6 + 4 unequal charges on the sphere S² with the Coulomb repulsion 1/r

10 classical particles lie on the unit sphere in ℝ³: 6 of kind A with charge q = 1 and 4 of kind B with charge q = 3. A pair at chord distance r has the energy qq′ times 1/r. Enclose the lowest total energy E₀.

Bounds are rounded outwards (lower ones down, upper ones up). Unless stated otherwise, gaps come from the printed bounds.

With t = x·y = 1 − r²/2, two unit charges have f(t) = 1/(2 − 2t)^(1/2). The zonal polynomials of S² are P₁ = t, P₂ = (3t² − 1)/2, P₃ = (5t³ − 3t)/2, P₄ = (35t⁴ − 30t² + 3)/8, … By the addition theorem, Σ_ij z_i z_j P_k(t_ij) ≥ 0 for any weights z.

First take z = q. Then any h = Σ c_k P_k ≤ f with c₁, c₂, … ≥ 0 gives E₀ ≥ [324c₀ − 42h(1)]/2, as Σq = 18 and Σq² = 42. That is the Delsarte–Yudin problem for M = 54/7 ≈ 7.714 equal particles. If their low multipoles vanished, a particle's partners would have Σ t^j = M⟨t^j⟩ − 1, with the uniform average ⟨t^j⟩, that is −1, 1.5714, −1, 0.5429, … The best h of degree m touches f at the nodes t of their Gauss or Radau rule, with weights w, and proves 21 Σ w f. The table uses the unrounded t and w.
m | t (w) | f(t) | lower bound
1 | −0.149 (6.71) | 0.6597 | 93.01
2 | −1 (1.52), 1/10 (5.19) | 0.5000, 0.7454 | 97.26
3 | −0.745 (2.51), 0.207 (4.21) | 0.5353, 0.7938 | 98.30

A single h touches f at the same t for all pairs, whatever their charges. Instead give pairs of the kinds a and b their own h_ab = c_ab + Σ G_k[a, b] P_k ≤ f. If the matrices G_k are positive semidefinite, each multipole term T_k = ½ Σ_ij q_i q_j G_k[a_i, a_j] P_k(t_ij) is nonnegative, and E is a constant plus Σ_pairs qq′(f − h_ab) + Σ T_k. A certificate of degree 4, checked in interval arithmetic, is
h_AA = 0.84659 + 0.576 P₁ + 0.3519 P₂ + 0.1802 P₃ + 0.0577 P₄
h_AB = 0.81102 + 0.4746 P₁ + 0.2229 P₂ + 0.0717 P₃ + 0.0065 P₄
h_BB = 0.77725 + 0.3911 P₁ + 0.1412 P₂ + 0.0286 P₃ + 0.0008 P₄
The G_k pass an exact positivity test, with determinants 2.8×10⁻⁵, 3.9×10⁻⁶, 1.3×10⁻⁵, 3.9×10⁻⁶. The constant is qq′c_ab for each pair, less ½q² Σ_k G_k[a, a] for each particle:
E₀ ≥ 15 × 0.84659 + 72 × 0.81102 + 54 × 0.77725 − 3 × 1.1658 − 18 × 0.5617 = 99.45579.

Semidefinite programs give the best certificates. The middle columns are the dual optimum's nearest shell with at least 0.05 partners, as t (partners), and are uncertified.
degree | A around A | A around B | B around B | lower bound | seconds
1 | 0.016 (5) | −0.108 (6) | −0.248 (3) | 93.25 | 0.05
2 | 0.345 (4.54) | 0.16 (4.1) | −0.072 (2.68) | 97.77 | 0.07
4 | 0.592 (2.17) | 0.302 (3.72) | −0.06 (2.25) | 99.465 | 0.1
5 | 0.591 (1.68) | 0.32 (3.95) | −0.028 (1.81) | 99.552 | 0.2
9 | 0.574 (1.59) | 0.326 (4.03) | 0.009 (1.49) | 99.5815 | 0.3
16 | 0.575 (1.59) | 0.326 (4.03) | 0.009 (1.49) | 99.5816 | 0.7

The best of 800 numerical descents (point group Cs) has its nearest pairs in these ranges (up to four in a row).
pairs | t (partners) | energy of all such pairs
A around A | 0.66 to 0.64 (1), 0.57 (0.67), 0.4 (0.67), −0.18 (1) | 12.3175
A around B | 0.36 to 0.32 (2.75), 0.25 (0.5), −0.25 (0.5), −0.46 (0.25) | 52.0996
B around B | 0.04 to −0.03 (2), −0.72 (1) | 35.2462
So 99.5816 ≤ E₀ ≤ 99.6633. Relative to the correlation energy (the 41.34 saved over random positions), the gap is 3.3% with a single h of degree 3, and with matrices 16% at degree 1, 4.6% at 2, 0.48% at 4, 0.27% at 5, 0.20% at 9 and 0.20% at 16.

From unrounded values, the last gap comes from f − h on AA pairs (23%), T₁ (21%), f − h on AB pairs (17%), T₆ (11%) and other terms, each no larger (28% in all). In the degree-16 certificate, the top eigenvectors of G₁, G₂, …, times the charges, weight a B 2.42, 1.81, 1.06, 0.17, −0.88 times as much as an A, against the charge ratio 3.